Weighted clusters for the spin-1/2 Heisenberg model in a field on the J₁–J₂ kagome lattice, J = (1, 0.6), h = 0.8

Spins 1/2 sit on the infinite J₁–J₂ kagome lattice. Its 2D cell has three sites (A1 to A3), and A2(1,−1) is A2 shifted by (1,−1) cells. Each cell's twelve bonds form two symmetry classes:
class 1, J₁ = 1: A1–A2, A1–A2(1,−1), A1–A3, A1–A3(0,−1), A2–A3, A2–A3(−1,0) (first neighbours, making a connected net)
class 2, J₂ = 0.6: A1–A2(1,0), A1–A2(0,−1), A1–A3(−1,0), A1–A3(1,−1), A2–A3(0,−1), A2–A3(−1,1) (second neighbours, making separate nets)
H = Σ J Sᵢ·Sⱼ − h Σ Sᶻᵢ counts each bond once, with h = 0.8 and ħ = 1. Bound the ground-state energy per site, e.

Bounds are rounded outwards (lower ones down, upper ones up). Unless stated otherwise, gaps and percentages come from the printed numbers.

Let c₁, c₂ be the means of ⟨S·S⟩ over each class and m that of ⟨Sᶻ⟩ over the sites. Then e = 2c₁ + 1.2 c₂ − 0.8 m. Let each bond take the field 0.125 |J| from each end. One bond splits by its total Sᶻ, with levels −0.75, 0.25, 0.125, 0.375 in class 1; −0.45, 0.15, 0.075, 0.225 in class 2. Term by term, e ≥ −2 × 0.75 − 2 × 0.45 = −2.4000.

Any state bounds e from above. These repeat a unit along the given cell vectors, perhaps with commuting or disjoint gates on top, so that interval arithmetic can evaluate them on the infinite lattice.
optimized unit | repeated by | e ≤
three unentangled spins | (1,0) (0,1) | −0.4333
three spins with 12 commuting gates exp(−iθSᶻSᶻ), one a bond, in local axes | (1,0) (0,1) | −0.5427
one 15-site cluster | (2,−3) (1,1) | −0.5260
one 15-site cluster joined by three 4-site gates | (2,−3) (1,1) | −0.5512

For Anderson's cluster bound, spread one cell's total couplings, 6 for c₁, 3.6 for c₂ and −2.4 for m, over the matching terms in a cluster, to make an operator W. Averaged over its symmetry copies, ⟨W⟩ = 3e in the ground state, so e ≥ λ/3 for its lowest eigenvalue λ. The weights can be tuned, and other terms added with weights that cancel over equivalent places, since neither changes that average. These are six of 50 clusters tried with tuned weights, each the best trade-off of bound and simplicity in its size range, except V, picked as a weaker contrast:
I, a class-1 triangle with two of its twelve neighbours: A1, A2, A3, A1(0,1), A3(0,−1)
II, a triangle with four of its 13 neighbours: A1, A3, A2(1,0), A2, A1(0,1), A1(1,0), A2(1,−1)
III, A1 with its eight neighbours: A1, A2, A3, A3(0,−1), A2(1,−1), A2(1,0), A2(0,−1), A3(−1,0), A3(1,−1)
IV, a triangle with nine of its 13 neighbours: A1, A3, A2(1,0), A3(1,−1), A1(1,0), A2(1,−1), A2, A1(0,1), A3(1,0), A3(0,−1), A2(0,1), A1(−1,1)
V, a class-2 triangle with nine of its 15 neighbours: A1, A2(1,0), A3(1,−1), A3, A1(1,0), A2(1,−1), A2, A1(0,1), A3(1,0), A3(0,−1), A1(1,−1), A2(2,−1)
VI, a triangle with eleven of its 13 neighbours: A1, A3, A2(1,0), A3(1,−1), A1(1,0), A2(1,−1), A2, A1(0,1), A3(1,0), A3(0,−1), A2(0,1), A1(−1,1), A3(−1,0), A3(0,1)

The table has certified lower bounds on e, with the number of free weights in brackets. The gap is from a row's best bound to the best trial state's energy, relative to that energy's magnitude, 0.5512.
cluster | sites | bonds by class | equal weights | tuned weights | added pair terms | added three-site terms | gap | seconds
I | 5 | 5+2 | −1.0406 | −0.8225 (4) | −0.8180 (8) | −0.8070 (11) | 46% | 0.2
II | 7 | 8+5 | −0.8722 | −0.7034 (9) | −0.6993 (23) | −0.6826 (55) | 24% | 0.7
III | 9 | 10+8 | −0.8553 | −0.6487 (6) | −0.6472 (16) | −0.6390 (39) | 16% | 3
IV | 12 | 16+12 | −0.7409 | −0.6425 (20) | −0.6305 (74) | not run | 14% | 14
V | 12 | 18+12 | −0.6820 | −0.6544 (3) | −0.6544 (7) | −0.6514 (16) | 18% | 2
VI | 14 | 20+14 | −0.7229 | −0.6329 (24) | −0.6231 (102) | not run | 13% | 66
On VI, tuned weights close 52% of the gap from −0.7229 and added pair terms 5.7%. The 9 sites of III beat the 12 of V by 0.0124.

Number the sites of III from 1 to 9. Each row's terms share its weight evenly.
for | terms | equal weight | mean in a ground state of that W | tuned weight
c₁ | 1–2, 1–3, 1–4, 1–5 | 2.4 | −0.118 | 4.264
c₁ | 2–3, 4–5 | 1.2 | −0.352 | 0.676
c₁ | 2–8, 3–6, 4–7, 5–9 | 2.4 | −0.387 | 1.06
c₂ | 1–6, 1–7, 1–8, 1–9 | 1.8 | −0.132 | 2.821
c₂ | 2–4, 3–5 | 0.9 | −0.242 | 0.46
c₂ | 6–9, 7–8 | 0.9 | −0.382 | 0.319
m | 1 | −4/15 | −0.166 | −1.045
m | 2, 3, 4, 5 | −16/15 | 0.076 | −0.914
m | 6, 7, 8, 9 | −16/15 | 0.090 | −0.441
Equal weights let c₁ be −0.387 on 2–8 but −0.118 on the equivalent 1–2. Tuning gives these two terms the weights 0.27 and 1.1, and both means become −0.193 in a mixture of the tuned W's lowest states. For total Sᶻ = −3/2, −1/2, 1/2, 3/2, 5/2, W's lowest levels are −1.9356, −1.9460, −1.9460, −1.9305, −1.9459, and no other sector goes below the least of them. With these rounded weights, interval Cholesky factorization proves W ≥ −1.9461, so e ≥ −0.6487.

That optimum still tells apart operators that the lattice makes equivalent. Added terms equalize the sets (a) and (b) in turn, each the best of up to four tried, using three of the ten further free weights.
set | added terms | mean just before its turn | weight
(a) | SˣSˣ + SʸSʸ on 1–2, 1–3, 1–4, 1–5 | −0.149 | −0.058
(a) | SˣSˣ + SʸSʸ on 2–3, 4–5 | −0.091 | 0.012
(a) | SˣSˣ + SʸSʸ on 2–8, 3–6, 4–7, 5–9 | −0.084 | 0.046
(b) | SˣSˣ + SʸSʸ on 2–5, 3–4 | 0.146 | 0.108
(b) | SˣSˣ + SʸSʸ on 2–6, 3–8, 4–9, 5–7 | 0.134 | −0.108
The nine earlier weights are now 4.275, 0.653, 1.072, 2.773, 0.507, 0.32, −1.031, −0.939, −0.43. With this rounding, W ≥ −1.9418, so e ≥ −0.6473, a gain of 0.0014. With unrounded weights, the two steps bring 85% and 15% of the gain. The table's −0.6472 comes from a separate certificate, with all 16 free weights tuned to seven decimals.

The best lower bound is the table's entry for VI with added pair terms, whose certificate isn't printed. So −0.6231 ≤ e ≤ −0.5512, which is 0.1179 to 0.1898 below the unentangled state's −0.4333. Diagonalizing 12 sites with periods (2,0) (0,2) gives an uncertified −0.6082.
uncertified mean | optimum of cluster VI | best trial state | difference × coefficient in e
c₁ | −0.1872 | −0.1765 | 0.0214
c₂ | −0.1649 | −0.1123 | 0.0631
m | 0.0635 | 0.0795 | −0.0128
The last column adds up to 0.0717, which differs from cluster VI's gap of 0.0719 owing to rounding.

Retuning cluster IV, without added terms, at other values of h gives these bounds, beside its uncertified means:
h | e ≥ | c₁ | c₂ | m
0.2 | −0.6206 | −0.20 | −0.18 | 0.01
0.4 | −0.6246 | −0.20 | −0.18 | 0.03
0.6 | −0.6318 | −0.20 | −0.18 | 0.04
1 | −0.6574 | −0.19 | −0.17 | 0.08
1.2 | −0.6741 | −0.18 | −0.17 | 0.09
1.6 | −0.7177 | −0.16 | −0.15 | 0.14
Used as a trial state at another h, the original ground state has energy e + (−m)(h − 0.8), which can't be below that row's bound. Since e ≤ −0.5512, h = 1.6 gives m ≤ (−0.7177 + 0.5512)/(−0.8) ≤ 0.209 and h = 0.2 gives m ≥ (−0.6206 + 0.5512)/0.6 ≥ −0.116.